Building a superpotential for an algebraically screened charge in four dimensions, one function at a time

In the continuum in four dimensions, H = −½∇² + V(r) in atomic units, with V(r) = −1/(r(1 + 0.1r)³). Bound the lowest level E with ℓ = 0 by factorizing H. Errors are relative to the binding energy.

Bounds are rounded outwards (lower ones down, upper ones up). Errors come from the printed numbers, unless stated otherwise.

For ℓ = 0 and any φ(r), let A = d/dr − 3/(2r) + φ. On reduced radial functions H = ½A†A + L, where L = V + ½(φ′ + 3φ/r − φ²), so E ≥ inf L (Barta), as A†A ≥ 0. If the solution of Au = 0 has a finite norm and energy, it gives the upper bound ⟨L⟩. Maximizing inf L is a convex problem. Of 27 candidate terms, each step adds the one that does best and can be rounded and proved in interval arithmetic, with near ties going to the shorter formula. A few of the others, picked by rank, are compared with it, using unrounded and uncertified optima. The tables give each step's bounds, L at a few radii, and the time to round and prove the lower bound. Errors are measured from the middle of the node count's interval.

1. Alone, 1/(10 + r) leaves an error of 14%. Using e^(−0.1r) instead would make it 2.0 times as large, and using 1/√r instead would make it 9.7 times as large. With φ = 7/(10 + r), L = −1/(r(1 + 0.1r)³) + 10.5/(r(10 + r)) − 28/(10 + r)² ≥ −0.0483, tightest at r ≈ 2.8. Here u = r^(3/2) (10 + r)⁻⁷.
2. Adding e^(−0.1r) removes 87% of the error. That gain would be 97% as large with r/√(100 + r²), 76% with r e^(−0.1r) and under 1% with 1/r. With φ = 13/(10 + r) − 0.62e^(−0.1r), L = −0.93e^(−0.1r)/r + 0.031e^(−0.1r) − 0.1922e^(−0.2r) − 1/(r(1 + 0.1r)³) + 19.5/(r(10 + r)) + 8.06e^(−0.1r)/(10 + r) − 91/(10 + r)² ≥ −0.04319, tightest at r ≈ 2.4 and 11. Here u = r^(3/2) (10 + r)⁻¹³ exp(−6.2e^(−0.1r)).
3. Adding a constant removes 95% of the error. That gain would be 98% as large with e^(−0.5r), 93% with r/√(100 + r²) and under 1% with 1/r. With φ = 9.8/(10 + r) − 0.379e^(−0.1r) + 0.06574, L = 0.09861/r − 0.0021608738 − 0.5685e^(−0.1r)/r + 0.04386546e^(−0.1r) − 0.0718205e^(−0.2r) − 1/(r(1 + 0.1r)³) + 14.7/(r(10 + r)) − 0.644252/(10 + r) + 3.7142e^(−0.1r)/(10 + r) − 52.92/(10 + r)² ≥ −0.042442, tightest at r ≈ 1.7 and 5.2.
4. Adding r e^(−0.01r²) removes 57% of the error. That gain would be 94% as large with r/√(100 + r²). With φ = 9.75/(10 + r) − 0.383e^(−0.1r) + 0.07467 − 0.000737r e^(−0.01r²), φ′ = −9.75/(10 + r)² + 0.0383e^(−0.1r) + 0.00001474(r² − 50)e^(−0.01r²) and L ≥ −0.042417, tightest at r ≈ 2.5 and 6.9.
5. Adding e^(−0.5r) removes 76% of the error. That gain would be 96% as large with r/(100 + r²). With φ = 8.4/(10 + r) − 0.294e^(−0.1r) + 0.1123 − 0.0013172r e^(−0.01r²) + 0.00839e^(−0.5r), φ′ = −8.4/(10 + r)² + 0.0294e^(−0.1r) + 0.000026344(r² − 50)e^(−0.01r²) − 0.004195e^(−0.5r) and L ≥ −0.042403, tightest at r ≈ 3.4 and 8.3.

A validated node count gives −0.0423984717 < E < −0.0423984716.
step | lower | error | upper | error | L(0.6) | L(1.9) | L(3.6) | L(6.2) | L(10) | time
1 | −0.0483 | 14% | −0.04190 | 1.2% | 0.0024 | −0.0457 | −0.0474 | −0.0401 | −0.0300 | 10 ms
2 | −0.04319 | 1.9% | −0.0423944 | 0.0096% | −0.02813 | −0.04295 | −0.04283 | −0.04253 | −0.04306 | 30 ms
3 | −0.042442 | 0.10% | −0.04239772 | 0.0018% | −0.042339 | −0.042438 | −0.042432 | −0.042429 | −0.041990 | 70 ms
4 | −0.042417 | 0.044% | −0.04239830 | 0.00040% | −0.042283 | −0.042411 | −0.042411 | −0.042415 | −0.042320 | 0.1 s
5 | −0.042403 | 0.011% | −0.042398414 | 0.00014% | −0.0423874 | −0.0424026 | −0.0424029 | −0.0423999 | −0.0423899 | 0.2 s

Refitting without one term multiplies the final unrounded error by 58 (1/(10 + r)), 7.9 (e^(−0.1r)), 11 (a constant), 7.9 (r e^(−0.01r²)) and 4.2 (e^(−0.5r)). At step 5 the dual optimum (uncertified), the lowest-energy distribution that these terms can't rule out, puts probabilities 0.1732, 0.6428 and 0.1840 at r ≈ 1.186, 3.591 and 8.307. Its ⟨r⟩ ≈ 4.04 and ⟨V⟩ ≈ −0.179 compare with the true 4.05 and −0.179.